The quantum defect of the 1s ns series around a charge 6 with an inner particle of mass 20 and charge −1

In atomic units and in the continuum, with a fixed centre, H = p₁²/40 + p₂²/2 − 6/r₁ − 6/r₂ + 1/r₁₂. Write its levels with L = 0 and even parity as −360 + εₙ, for n = 1, 2, …, and bound εₙ.

Final and intermediate bounds are rounded outwards (lower ones down, upper ones up), with their coefficients rounded in the safe direction. Gaps come from the printed bounds.

1. Projection. Let P put particle 1 in e^(−120r), at −360. States orthogonal to P lie above −90 − 18 = −108 even without repulsion. As ⟨r₁²⟩ = 1/4800 ≤ 0.0145², Pr₁₂P ≤ √(r² + 0.0145²)P, with r = r₂. By Cauchy–Schwarz 1/r₁₂ ≥ P(Pr₁₂P)⁻¹P, so the εₙ lie above the s levels of V = −6/r + 1/√(r² + 0.0145²).

2. Tangents. With y = r/0.0145, the repulsion is 0.0145f(y)/r², where f = y²/√(1 + y²). Its slope y(y² + 2)/(1 + y²)^(3/2) rises until y = √2 and then stays above 1, so f lies above its tangents of slope at most 1, whose coefficients are rounded down here. Each gives a Coulomb potential with a 1/r² term, which is solved by lowering ℓ and n by some δ. The rows include the best of six tangents tried.
At y = 8/15, the line 0.836y − 0.196 gives V ≥ −5.164/r − 0.00285/r², δ = 0.5 − √(0.5² − 0.0057) ≤ 0.00574 and ε₁ ≥ −5.164²/(2·0.99426²) ≥ −13.488.
At y = 3/4, the line 0.984y − 0.288 gives V ≥ −5.016/r − 0.00418/r², δ = 0.5 − √(0.5² − 0.00836) ≤ 0.00844 and ε₁ ≥ −5.016²/(2·0.99156²) ≥ −12.796.
At y² = (√5 − 1)/2, the line y − 0.301 gives V ≥ −5/r − 0.00437/r², δ = 0.5 − √(0.5² − 0.00874) ≤ 0.00882 and ε₁ ≥ −5²/(2·0.99118²) ≥ −12.724.

3. Trial states. The cloud of e^(−120r) has the potential 1/r − (120 + 1/r)e^(−240r) < 1/r. So outer orbitals of charge 5 give εₙ ≤ −25/(2n²), by min–max. For e^(−5r) the exponential term takes off a further (1/25)³·(120 + 125) ≥ 0.015, so ε₁ ≤ −25/2 − 0.015 = −12.515.

Result: −12.724 ≤ ε₁ ≤ −12.515. Relative to the fully screened binding energy, 25/2, the gaps are 7.8% (slope 0.836), 2.2% (slope 0.984) and 1.7% (slope 1). Higher up, with the best of these lines each time:
−3.153 ≤ −5²/(2·1.99118²) ≤ ε₂ ≤ −25/8 = −3.125
−1.3971 ≤ −5²/(2·2.99118²) ≤ ε₃ ≤ −25/18 ≤ −1.3888
−0.5018 ≤ −5²/(2·4.99118²) ≤ ε₅ ≤ −1/2 = −0.5
−0.031278 ≤ −5²/(2·19.99118²) ≤ ε₂₀ ≤ −1/32 = −0.03125
Every member's quantum defect lies between 0 and 0.00882.